One electron on the bare nuclei of C₅H₄FNO (SMILES O=C(F)c1ccc[nH]1)

The 12 nuclei of C₅H₄FNO are fixed by this idealized Z-matrix, in bohr and degrees:
O1
C2 O1 2.3
F3 C2 2.55 O1 117
C4 C2 2.7 O1 126 F3 180
C5 C4 2.6 C2 130 O1 180
C6 C5 2.7 C4 108 C2 180
C7 C6 2.6 C5 107 C4 0
N8 C7 2.6 C6 108 C5 0
H9 C5 2.05 C4 126 C2 0
H10 C6 2.05 C5 127 C4 180
H11 C7 2.05 C6 131 C5 180
H12 N8 1.9 C4 124 C2 0
One nonrelativistic electron in ℝ³ has H = −½Δ − Σ Zᵢ/rᵢ in atomic units. We enclose the deepest levels of this ion, C₅H₄FNO⁵⁷⁺.

Bounds are rounded outwards (lower ones down, upper ones up). Percentages come from the printed numbers.

Near a nucleus Z, the other 11 attract by Φ + U₁ + U₂ + …, where the multipole Uₗ has the angular mean square (Mₗrˡ)²/(2l+1), so M₁ is the field. Its 1s level should be near e = −Z²/2 − Φ. Distances are shown rounded, but all sums use them unrounded.
O1: Φ = 6/2.3 + 9/4.14 + 6/4.46 + 6/6.90 + 6/8.70 + 6/8.004 + 7/5.48 + 1/7.84 + 1/10.7 + 1/9.50 + 1/5.16 ≈ 10.237, so e ≈ −42.237. The fields, 1.1 from C2, 0.53 from F3, 0.30 from C4, 0.23 from N8 and 7 more, combine to M₁ = 2.26; M₂ = 0.630 and M₃ = 0.226.
C2: Φ = 8/2.3 + 9/2.55 + 6/2.7 + 6/4.80 + 6/6.94 + 6/6.84 + 7/4.66 + 1/5.56 + 1/8.87 + 1/8.64 + 1/5.18 ≈ 14.323, so e ≈ −32.323. The fields, 1.5 from O1, 1.4 from F3, 0.82 from C4, 0.32 from N8 and 7 more, combine to M₁ = 0.155; M₂ = 0.858 and M₃ = 0.493.
F3: Φ = 8/4.14 + 6/2.55 + 6/4.48 + 6/5.54 + 6/8.14 + 6/8.72 + 7/6.91 + 1/5.32 + 1/9.79 + 1/10.7 + 1/7.69 ≈ 9.663, so e ≈ −50.163. The fields, 0.92 from C2, 0.47 from O1, 0.30 from C4, 0.20 from C5 and 7 more, combine to M₁ = 1.99; M₂ = 0.495 and M₃ = 0.155.
C4: Φ = 8/4.46 + 6/2.7 + 9/4.48 + 6/2.6 + 6/4.29 + 6/4.26 + 7/2.61 + 1/4.15 + 1/6.27 + 1/6.19 + 1/3.997 ≈ 14.634, so e ≈ −32.634. The fields, 1.0 from N8, 0.89 from C5, 0.82 from C2, 0.45 from F3 and 7 more, combine to M₁ = 0.309; M₂ = 0.756 and M₃ = 0.292.
C5: Φ = 8/6.90 + 6/4.80 + 9/5.54 + 6/2.6 + 6/2.7 + 6/4.26 + 7/4.19 + 1/2.05 + 1/4.26 + 1/6.28 + 1/6.02 ≈ 12.689, so e ≈ −30.689. The fields, 0.89 from C4, 0.82 from C6, 0.40 from N8, 0.33 from C7 and 7 more, combine to M₁ = 1.70; M₂ = 0.548 and M₃ = 0.227.
C6: Φ = 8/8.70 + 6/6.94 + 9/8.14 + 6/4.29 + 6/2.7 + 6/2.6 + 7/4.21 + 2×1/4.24 + 1/2.05 + 1/6.04 ≈ 11.607, so e ≈ −29.607. The fields, 0.89 from C7, 0.82 from C5, 0.40 from N8, 0.33 from C4 and 7 more, combine to M₁ = 1.84; M₂ = 0.509 and M₃ = 0.226.
C7: Φ = 8/8.004 + 6/6.84 + 9/8.72 + 2×6/4.26 + 6/2.6 + 7/2.6 + 1/6.24 + 1/4.15 + 1/2.05 + 1/4.03 ≈ 11.862, so e ≈ −29.862. The fields, 1.0 from N8, 0.89 from C6, 0.33 from C5, 0.33 from C4 and 7 more, combine to M₁ = 1.92; M₂ = 0.550 and M₃ = 0.262.
N8: Φ = 8/5.48 + 6/4.66 + 9/6.91 + 6/2.61 + 6/4.19 + 6/4.21 + 6/2.6 + 1/6.18 + 1/6.19 + 1/4.06 + 1/1.9 ≈ 12.608, so e ≈ −37.108. The fields, 0.89 from C7, 0.88 from C4, 0.34 from C5, 0.34 from C6 and 7 more, combine to M₁ = 1.58; M₂ = 0.577 and M₃ = 0.253.

Cutting space into disjoint balls and their exterior, with Neumann conditions, lowers every level. For a nucleus alone in a ball of radius d, the slopes of hydrogen's regular s and p solutions at Zd give floors, in units of Z²: F (d = 1.1) has its first two levels above −0.501×81 and −0.142×81; O (d = 0.7) has its first two levels above −0.503×64 and −0.181×64; N (d = 0.8) has its first two levels above −0.503×49 and −0.181×49; C (d = 0.8) has its first two levels above −0.509×36 and −0.193×36; H (d = 0.6) has no level under −2.557. In C2's ball the others attract by at most Σ Z/(distance − 0.8) ≈ 8/1.5 + 9/1.75 + 6/1.9 + 6/4.004 + 6/6.14 + 6/6.04 + 7/3.86 + 1/4.76 + 1/8.07 + 1/7.84 + 1/4.38, which rounds up to 19.7. The exterior's potential is harmonic, so it is lowest on some ball's surface. For each ball, here are that attraction, the floors under its first two levels, and the floor under the potential on its surface.
ball | others | first | second | surface
O1 | 12.6 | −44.8 | −24.2 | −24.1
C2 | 19.7 | −38.1 | −26.7 | −27.2
F3 | 13.4 | −54.0 | −25.0 | −21.6
C4 | 19.5 | −37.9 | −26.5 | −27.0
C5 | 16.5 | −34.9 | −23.5 | −24.0
C6 | 15.1 | −33.5 | −22.1 | −22.6
C7 | 15.6 | −34.0 | −22.6 | −23.1
N8 | 16.5 | −41.2 | −25.4 | −25.3
H12 (the worst H) | 16.0 | −18.6 | – | −17.7
So at most 8 levels lie under ρ = −27.2, set by C2's surface, and the ground energy is at least −54, against −1682 for the united atom.

With that count, Temple's lower bound lies about σ²/(−27.2 − e) under the energy of a trial function with variance σ². A plain 1s has σ² ≈ M₁²/Z² + 9M₂²/2Z⁴ + 45M₃²/Z⁶. The factor 1 + Σ Uₗ(1/(lZ²) + r/((l+1)Z)), over l ≤ L, cancels those multipoles and gains about 9M₁²/4Z⁴ + 15M₂²/2Z⁶ + 525M₃²/8Z⁸.
O1: σ² ≈ 2.26²/64 + 0.630²/910 + 0.226²/5825 ≈ 0.080, and with every remainder bounded it is at most 0.081, costing 0.081/15.0 = 0.0054. Polarizing gains 0.0028 + 1.1×10⁻⁵ + 2.0×10⁻⁷, and leaves σ² ≤ 0.00072, 7.6×10⁻⁵, 6.3×10⁻⁵ for L = 1, 2, 3.
C2: σ² ≈ 0.155²/36 + 0.858²/288 + 0.493²/1037 ≈ 0.0035, and with every remainder bounded it is at most 0.0037, costing 0.0037/5.12 = 0.00072. Polarizing gains 4.2×10⁻⁵ + 0.00012 + 9.5×10⁻⁶, and leaves σ² ≤ 0.0030, 0.00031, 3.2×10⁻⁵ for L = 1, 2, 3.
F3: σ² ≈ 1.99²/81 + 0.495²/1458 + 0.155²/11810 ≈ 0.049, and with every remainder bounded it is at most 0.050, costing 0.050/23.0 = 0.0022. Polarizing gains 0.0014 + 3.5×10⁻⁶ + 3.7×10⁻⁸, and leaves σ² ≤ 0.00025, 1.7×10⁻⁵, 1.4×10⁻⁵ for L = 1, 2, 3.
C4: σ² ≈ 0.309²/36 + 0.756²/288 + 0.292²/1037 ≈ 0.0047, and with every remainder bounded it is at most 0.0049, costing 0.0049/5.43 = 0.00090. Polarizing gains 0.00017 + 9.2×10⁻⁵ + 3.3×10⁻⁶, and leaves σ² ≤ 0.0022, 0.00011, 1.2×10⁻⁵ for L = 1, 2, 3.
C5: σ² ≈ 1.70²/36 + 0.548²/288 + 0.227²/1037 ≈ 0.081, and with every remainder bounded it is at most 0.082, costing 0.082/3.49 = 0.023. Polarizing gains 0.0050 + 4.8×10⁻⁵ + 2.0×10⁻⁶, and leaves σ² ≤ 0.0017, 0.00029, 0.00023 for L = 1, 2, 3.
C6: σ² ≈ 1.84²/36 + 0.509²/288 + 0.226²/1037 ≈ 0.095, and with every remainder bounded it is at most 0.096, costing 0.096/2.41 = 0.040. Polarizing gains 0.0059 + 4.2×10⁻⁵ + 2.0×10⁻⁶, and leaves σ² ≤ 0.0017, 0.00036, 0.00030 for L = 1, 2, 3.
C7: σ² ≈ 1.92²/36 + 0.550²/288 + 0.262²/1037 ≈ 0.10, and with every remainder bounded it is at most 0.11, costing 0.11/2.66 = 0.041. Polarizing gains 0.0064 + 4.9×10⁻⁵ + 2.7×10⁻⁶, and leaves σ² ≤ 0.0020, 0.00044, 0.00036 for L = 1, 2, 3.
N8: σ² ≈ 1.58²/49 + 0.577²/534 + 0.253²/2614 ≈ 0.052, and with every remainder bounded it is at most 0.052, costing 0.052/9.91 = 0.0052. Polarizing gains 0.0023 + 2.1×10⁻⁵ + 7.3×10⁻⁷, and leaves σ² ≤ 0.00080, 7.7×10⁻⁵, 4.8×10⁻⁵ for L = 1, 2, 3.

Lehmann's method treats the 8 functions together: if (H−λ)(H−ρ) is negative on the span of m of them, m levels lie between λ and ρ. Terms between sites are bounded by Cauchy–Schwarz. This and Ritz's upper bounds take 1.3 s of interval arithmetic. The table has each level's enclosure without polarization, its widths before rounding as L grows, and the best enclosure.
level | near | L=0 | widths at L=1, 2, 3 | best | width/Φ
1 | F3 | [−50.1656, −50.1633] | 1×10⁻⁵, 7×10⁻⁷, 5×10⁻⁷ | [−50.1647326, −50.1647320] | 6×10⁻⁶%
2 | O1 | [−42.2419, −42.2365] | 5×10⁻⁵, 5×10⁻⁶, 4×10⁻⁶ | [−42.239369, −42.239365] | 4×10⁻⁵%
3 | N8 | [−37.1136, −37.1083] | 8×10⁻⁵, 7×10⁻⁶, 4×10⁻⁶ | [−37.110674, −37.110669] | 4×10⁻⁵%
4 | C4 | [−32.63455, −32.63365] | 0.0004, 2×10⁻⁵, 4×10⁻⁶ | [−32.633922, −32.633917] | 3×10⁻⁵%
5 | C2 | [−32.32333, −32.32261] | 0.0006, 6×10⁻⁵, 9×10⁻⁶ | [−32.322795, −32.322785] | 7×10⁻⁵%
6 | C5 | [−30.713, −30.689] | 0.0005, 8×10⁻⁵, 6×10⁻⁵ | [−30.69440, −30.69433] | 0.0006%
7 | C7 | [−29.902, −29.861] | 0.0007, 0.0002, 0.0001 | [−29.8685, −29.8683] | 0.002%
8 | C6 | [−29.648, −29.607] | 0.0007, 0.0001, 0.0001 | [−29.6136, −29.6134] | 0.002%

The C levels spread over at least 3.02, from C4 up to C6. To more digits C7's e is in [−29.8618774, −29.8618773], so level 7 lies between 0.00642 and 0.00663 below it. The balls' −54 was 7.6% too low.